Saturation field of competing exchange on a six-coordinated tetragonal net, J = (−3, 1, 0.6)

Spins 1/2 sit on an infinite six-coordinated tetragonal net. Its 3D cell has eight sites (A1 to A8), and A8(−1,1,1) is A8 shifted by (−1,1,1) cells. Each cell's 24 bonds form three symmetry classes:
class 1, J₁ = −3: A1–A8, A1–A8(−1,1,1), A2–A4, A2–A4(−1,−1,0), A3–A5, A3–A5(−1,−1,0), A6–A7, A6–A7(1,−1,−1) (making chains)
class 2, J₂ = 1: A1–A2, A1–A2(0,1,0), A3–A8, A3–A8(−1,0,0), A4–A7(1,0,0), A4–A7(0,0,1), A5–A6, A5–A6(0,1,1) (making chains)
class 3, J₃ = 0.6: A1–A7, A1–A7(0,0,1), A2–A3, A2–A3(0,0,1), A4–A5, A4–A5(0,0,1), A6–A8, A6–A8(0,0,−1) (making chains)
H = Σ J Sᵢ·Sⱼ − h Σ Sᶻᵢ counts each bond once, with ħ = 1. Bound h*, the least h at which the fully polarized state is a ground state.

Bounds are rounded outwards (lower ones down, upper ones up). Gaps come from the printed bounds.

Let p₁, p₂, p₃ average the singlet projector Π = 1/4 − S·S by class, and n average ν = 1/2 − Sᶻ. A cell's energy exceeds the polarized state's by 24p₁ − 8p₂ − 4.8 p₃ + 8hn. Since 0 ≤ Πᵢⱼ ≤ νᵢ + νⱼ, and the antiferromagnetic couplings sum to 3.2 at A1, h* ≤ 3.2.

Give a magnon, or one flipped spin, the amplitudes u = 1, −4, 4, −4, 4, −1, 0, 0 on A1, A2, A3, A4, A5, A6, A7, A8 in every cell. A bond's Π is then (Δu)²/2, and by class Σ(Δu)² is 4 × 1² = 4, 4 × 4² + 4 × 5² = 164 and 4 × 1² + 4 × 8² = 260. So h* ≥ (−3 × 4 + 164 + 0.6 × 260)/(2 × 66) = 7/3 > 2.333.

This optimized state lies below the polarized one for h under its entry, by interval arithmetic.
state | h* ≥
one magnon, with Bloch phases (131°, −131°, −98°) per cell | 2.408
A search for compact bound states of two, three or four magnons found none that beats one magnon.

Spread the coefficients of 24p₁ − 8p₂ − 4.8 p₃ + 8hn over a cluster to make an operator W, perhaps with added terms whose weights cancel over equivalent places. If W ≥ 0, then summing its symmetry copies shows that no state lies below the polarized one, so h* ≤ h. Here are two of 46 clusters tried with tuned weights, each the best trade-off of bound and simplicity in its size range:
I, a class-2 bond with four of its ten neighbours: A1, A2, A3, A7(0,0,1), A4, A8
II, a square with four of its 16 neighbours: A1, A2, A3, A8, A4, A5, A6, A7(0,0,1)
The table has the best h at which a search by Newton's method certified each, to 0.001, with the number of free weights in brackets.
cluster | sites | equal weights | tuned weights | added pair terms | added three-site terms | gap relative to 2.408 | seconds
I | 6 | 2.851 | 2.442 (3) | 2.442 (7) | 2.442 (15) | 1.4% | 0.7
II | 8 | 2.692 | 2.421 (7) | 2.409 (21) | 2.409 (61) | 0.042% | 0.9

At h = 2.43, number the sites of II from 1 to 8 and share out these weights evenly:
Π, class 1, total 24: 7.3 over 1–4; 16.7 over 2–5, 3–6
Π, class 2, total −8: −5.1 over 1–2, 3–4; −2.9 over 5–8, 6–7
Π, class 3, total −4.8: −3.6 over 1–8, 4–7; −2.4 over 2–3; 1.2 over 5–6
ν, total 19.44: 6.64 over 1, 4; 7.5 over 2, 3; 0.1 over 5, 6; 5.2 over 7, 8
With 1 to 6 flipped spins, W's lowest levels are 0.0051, 0.025, 0.20, 2.0, 4.4, 7.4, and no other sector of flipped spins goes below the least of them. Interval Cholesky factorization proves W ≥ 0.0050 outside the polarized state, where it vanishes, so h* ≤ 2.43. The table's 2.421 comes from a separate certificate at that h, with the weights tuned to seven decimals.

The best upper bound is the table's entry for II with added pair terms, whose certificate isn't printed. So 2.408 ≤ h* ≤ 2.409. The two sides are only 0.001 apart.